Two-electron density-matrix bounds for thiophosgene (CSCl₂) with C–Cl at 2.1 Å, (10e, 9o)

The model geometry is planar C2v, with these bond lengths in Å: each C–Cl 1.73; C–S 1.60. Angle: Cl1–C–Cl2 111°. From there C–Cl1 and C–Cl2 are set to 2.1 Å, the pieces moving rigidly. H is the Coulomb Hamiltonian of 10 electrons in the 9 natural orbitals of a ¹A₁ CASSCF/def2-SVP solution, with 23 inner orbitals (10 a₁, 2 a₂, 3 b₁, 8 b₂) kept full. This finite model is defined by its integrals in double precision, and its lower bounds say nothing about the continuum.

Orbitals (C2v labels; main atomic weights):
1 (a₁): on S; S 3s 87%
2 (a₁): σ(C–S); S 3p 51%, C 2s 29%
3 (a₁): σ(C–Cl); Cl 3p 48%, C 2p 26%
4 (b₂): σ(C–Cl); Cl 3p 65%, C 2p 34%
5 (b₁): π(C–S); S 3p 56%, C 2p 43%
6 (b₁): π*(C–S); C 2p 55%, S 3p 42%
7 (a₁): σ*(C–Cl); Cl 3p 51%, C 2s 25%
8 (b₂): σ*(C–Cl); C 2p 57%, Cl 3p 30%
9 (a₁): σ*(C–S); S 3p 43%, C 2p 28%

The determinant Φ with occupations |222220000⟩ lies at −1353.8158 hartree. E is H's lowest singlet eigenvalue, in millihartree (mEh) from there, and −E will be called the correlation energy. How closely does each positivity condition bound E, and what does it forbid?

Energy bounds are rounded outwards (lower ones down, upper ones up). The gaps and percentages that follow come from the printed numbers, and are rounded down where marked ≥.

⟨H⟩ is linear in the one- and two-electron density matrices (the moments), so its minimum under conditions that every state obeys is a lower bound, here certified in interval arithmetic. The minimizing moments are called the optimum. With annihilators a, occupations n = a†a and their total N, ⟨B†B⟩ ≥ 0 for any linear combination B of monomials aa (D), a†a† (Q) or a†a (G). For aaa (T1) or a†aa (T2), the three-electron terms cancel in ⟨B†B + BB†⟩ ≥ 0. The moments are spin-invariant, and obey the sum rules ⟨X(N − 10)⟩ = ⟨XS_z⟩ = 0 for X = 1 or a†a. So the 10 electrons form 15 singlet and 30 triplet pairs, and the 8 holes 10 and 18. The 570 distinct moments fill blocks of these sizes.
operators | A₁ | A₂ | B₁ | B₂
D, Q, spin 0 | 21 | 4 | 10 | 10
D, Q, spin 1 | 12 | 4 | 10 | 10
G, spin 0 | 33 | 8 | 20 | 20
G, spin 1 | 33 | 8 | 20 | 20
T1, spin 1/2 | 80 | 40 | 60 | 60
T1, spin 3/2 | 20 | 20 | 22 | 22
T2, spin 1/2 | 245 | 120 | 182 | 182
T2, spin 3/2 | 100 | 60 | 82 | 82

H couples Φ by V = 135 mEh to a function with occupations |222202000⟩ that lies Δ = 556 above it, so those two alone reach about Δ/2 − √(V² + Δ²/4) = −31. Full CI (1,436 ¹A₁ functions) gives a state Ψ with the leading weights |222220000⟩ 0.871, |222202000⟩ 0.030, |221120110⟩ 0.024, |220220200⟩ 0.014, |222020200⟩ 0.011, |212211001⟩ 0.0088 and occupations 1.997, 1.972, 1.927, 1.927, 1.906, 0.097, 0.092, 0.055, 0.027. Ψ proves E ≤ −144.164 and is numerically exact, so a lower bound's gap to that is its own slack. Among cheaper upper bounds, CISD (78 functions) gives −129.4, CISDT (298 functions) gives −131.6 and CISDTQ (751 functions) gives −143.25.

In the ladder, Pauli caps each spin orbital at one electron. An eigenvalue is the least value of a condition's mean square over B with coefficients of norm 1, and the last column has those below −10⁻⁵ of the next two conditions, at each optimum.
conditions | E ≥ | gap | gap over −E | seconds | eigenvalues
D | −6448 | 6303.836 | 4373% | 0.3 | Q −3.9, G −20
D+Pauli | −4318 | 4173.836 | 2895% | 0.3 | Q −1.0, G −6.6
DQ | −1005 | 860.836 | 597% | 0.3 | G −2.8, T1 −0.48
DG | −180.6 | 36.436 | 25% | 0.5 | Q −0.076, T1 −0.070
DQG | −167.4 | 23.236 | 16% | 0.5 | T1 −0.015, T2 −0.023
DQG+T1 | −153.18 | 9.016 | 6.3% | 1 | T2 −0.0050
DQG+T2 | −145.333 | 1.169 | 0.81% | 8.1 | –
DQG+T1+T2 | −145.333 | 1.169 | 0.81% | 8.5 | –

D alone lets orbital 1 [on S] hold 4.82 electrons, and Pauli closes 34% of the D gap.

The D+Pauli optimum violates Q, for example on orbital 1 [on S]. For B = a†₁↑a†₁↓, B†B = (1−n₁↑)(1−n₁↓) = 1 − n₁↑ − n₁↓ + n₁↑n₁↓ has the mean 0.001 in Ψ, but −0.987 in that optimum. In all, Q closes 79% of the D+Pauli gap. Imposing this inequality alone gives E ≥ −4160, or 4.8% of the gain from Q.

The DQ optimum violates G, for example on orbitals 2 [σ(C–S)], 3 [σ(C–Cl)], 7 [σ*(C–Cl)] and 9 [σ*(C–S)]. Take B₁ = a†₇↑a₂↓ and B₂ = a†₃↑a₉↓.
rounded mean of | Ψ | DQ
B₁†B₁ = n₂↓(1−n₇↑) = n₂↓ − n₂↓n₇↑ | 0.941 | −0.051
B₂†B₂ = (1−n₃↑)n₉↓ = n₉↓ − n₃↑n₉↓ | 0.001 | −0.196
B₁†B₂ = a†₂↓a₇↑a†₃↑a₉↓ = a†₂↓a†₃↑a₉↓a₇↑ | 0.015 | 0.810
The last column's −0.196 for B₂ is already impossible, and the cross term makes it worse. For B = B₁ − B₂, ⟨B†B⟩ = −0.051 − 0.196 − 2×0.810 = −1.867, against 0.912 in Ψ. In all, G closes 97% of the DQ gap. Imposing this 2×2 block alone gives E ≥ −979, or 3.1% of the gain from G. All of G on these 4 orbitals gives E ≥ −953, or 6.2% of that gain.

The DG optimum violates Q, for example on orbitals 4 [σ(C–Cl)] and 5 [π(C–S)]. Take B₁ = a†₅↑a†₅↓ and B₂ = a†₄↑a†₄↓.
rounded mean of | Ψ | DG
B₁†B₁ = (1−n₅↑)(1−n₅↓) = 1 − n₅↑ − n₅↓ + n₅↑n₅↓ | 0.034 | 0.041
B₂†B₂ = (1−n₄↑)(1−n₄↓) = 1 − n₄↑ − n₄↓ + n₄↑n₄↓ | 0.020 | 0.016
B₁†B₂ = a₅↓a₅↑a†₄↑a†₄↓ = a†₄↑a†₄↓a₅↓a₅↑ | 0.002 | −0.038
In the last column the cross term's size exceeds the Cauchy–Schwarz limit √(0.041×0.016) = 0.026. For B = B₁ + B₂, ⟨B†B⟩ = 0.041 + 0.016 − 2×0.038 = −0.019, against 0.058 in Ψ. In all, Q closes 36% of the DG gap. Imposing this 2×2 block alone gains next to nothing. All of Q on these 2 orbitals gains next to nothing.

The DQG optimum violates T1, for example on orbitals 4 [σ(C–Cl)] and 7, 8 [σ*(C–Cl)]. Take B₁ = a₈↑a₇↓a₇↑ and B₂ = a₈↑a₄↓a₄↑ (braces are anticommutators).
rounded mean of | Ψ | DQG
{B₁†, B₁} = n₇↑n₇↓n₈↑ + (1−n₇↑)(1−n₇↓)(1−n₈↑) = 1 − n₇↑ − n₇↓ − n₈↑ + n₇↑n₇↓ + n₇↑n₈↑ + n₇↓n₈↑ | 0.924 | 0.917
{B₂†, B₂} = n₄↑n₄↓n₈↑ + (1−n₄↑)(1−n₄↓)(1−n₈↑) | 0.013 | 0.011
{B₁†, B₂} = [n₈↑ + (1−n₈↑)]a†₇↑a†₇↓a₄↓a₄↑ = a†₇↑a†₇↓a₄↓a₄↑ | −0.103 | −0.117
In the last column the cross term's size exceeds the Cauchy–Schwarz limit √(0.917×0.011) = 0.100. For B = B₁ + 6B₂, ⟨B†B + BB†⟩ = 0.917 + 36×0.011 − 12×0.117 = −0.091, against 0.156 in Ψ. In all, T1 closes 61% of the DQG gap. Imposing this 2×2 block alone gives E ≥ −167.2, or 1.4% of the gain from T1. All of T1 on these 3 orbitals gives E ≥ −167.1, or 2.1% of that gain.

The DQG optimum violates T2, for example on orbitals 2 [σ(C–S)], 5 [π(C–S)], 6 [π*(C–S)], 8 [σ*(C–Cl)] and 9 [σ*(C–S)]. Take B₁ = a†₆↓a₉↑a₈↓ and B₂ = a†₅↓a₈↓a₂↑.
rounded mean of | Ψ | DQG
{B₁†, B₁} = (1−n₆↓)n₈↓n₉↑ + n₆↓(1−n₈↓)(1−n₉↑) = n₆↓ − n₆↓n₈↓ − n₆↓n₉↑ + n₈↓n₉↑ | 0.0432 | 0.0488
{B₂†, B₂} = n₂↑(1−n₅↓)n₈↓ + (1−n₂↑)n₅↓(1−n₈↓) | 0.0092 | −0.0003
{B₁†, B₂} = −[n₈↓ + (1−n₈↓)]a†₅↓a†₉↑a₆↓a₂↑ = −a†₅↓a†₉↑a₆↓a₂↑ | 0.0108 | 0.0127
The last column's −0.0003 for B₂ is already impossible, and the cross term makes it worse. For B = B₁ − 3B₂, ⟨B†B + BB†⟩ = 0.0488 − 9×0.0003 − 6×0.0127 = −0.0301, against 0.0612 in Ψ. In all, T2 closes 95% of the DQG gap. Imposing this 2×2 block alone gains next to nothing. All of T2 on these 5 orbitals gives E ≥ −167.0, or 1.8% of the gain from T2.

The DQG+T1 optimum violates T2, for example on orbitals 1 [on S] and 5 [π(C–S)]. For B = a†₁↓a₅↑a₁↑, {B†, B} = n₁↑(1−n₁↓)n₅↑ + (1−n₁↑)n₁↓(1−n₅↑) = n₁↓ − n₁↑n₁↓ + n₁↑n₅↑ − n₁↓n₅↑ has the mean 0.0005 in Ψ, but −0.0002 in that optimum. In all, T2 closes 87% of the DQG+T1 gap. Imposing this inequality alone gives E ≥ −153.16, or 0.3% of the gain from T2. All of T2 on these 2 orbitals gives E ≥ −153.16, or 0.3% of that gain.

The optima's moments, here and above, are uncertified. In this selection, n with no arrow counts both spins, and S is an orbital's spin.
rounded mean of | Ψ | DQG+T1+T2 | DQG+T1 | DQG | DQ
n₁ | 1.997 | 1.996 | 1.995 | 1.993 | 1.859
n₂ | 1.972 | 1.971 | 1.967 | 1.959 | 1.132
n₃ | 1.927 | 1.925 | 1.922 | 1.916 | 1.123
n₄ | 1.927 | 1.925 | 1.918 | 1.918 | 1.125
n₅ | 1.906 | 1.904 | 1.896 | 1.888 | 1.113
n₆ | 0.097 | 0.100 | 0.106 | 0.116 | 0.908
n₇ | 0.092 | 0.095 | 0.104 | 0.110 | 0.930
n₈ | 0.055 | 0.056 | 0.061 | 0.066 | 0.914
n₉ | 0.027 | 0.028 | 0.031 | 0.034 | 0.897
a†₆↑a†₆↓a₅↓a₅↑ | −0.176 | −0.177 | −0.178 | −0.185 | −0.544
a†₇↑a†₇↓a₃↓a₃↑ | −0.120 | −0.122 | −0.126 | −0.125 | −0.018
a†₇↑a†₇↓a₄↓a₄↑ | −0.103 | −0.102 | −0.109 | −0.117 | 0.293
S₇·S₈ | −0.018 | −0.018 | −0.019 | −0.020 | 0.018
S₅·S₆ | −0.010 | −0.009 | −0.009 | −0.008 | 0.703

So −145.333 ≤ E ≤ −144.164. CISD provably holds at least 129.4/167.4 ≥ 77.2% of the correlation energy by DQG, and 129.4/145.333 ≥ 89.0% by DQG+T1+T2.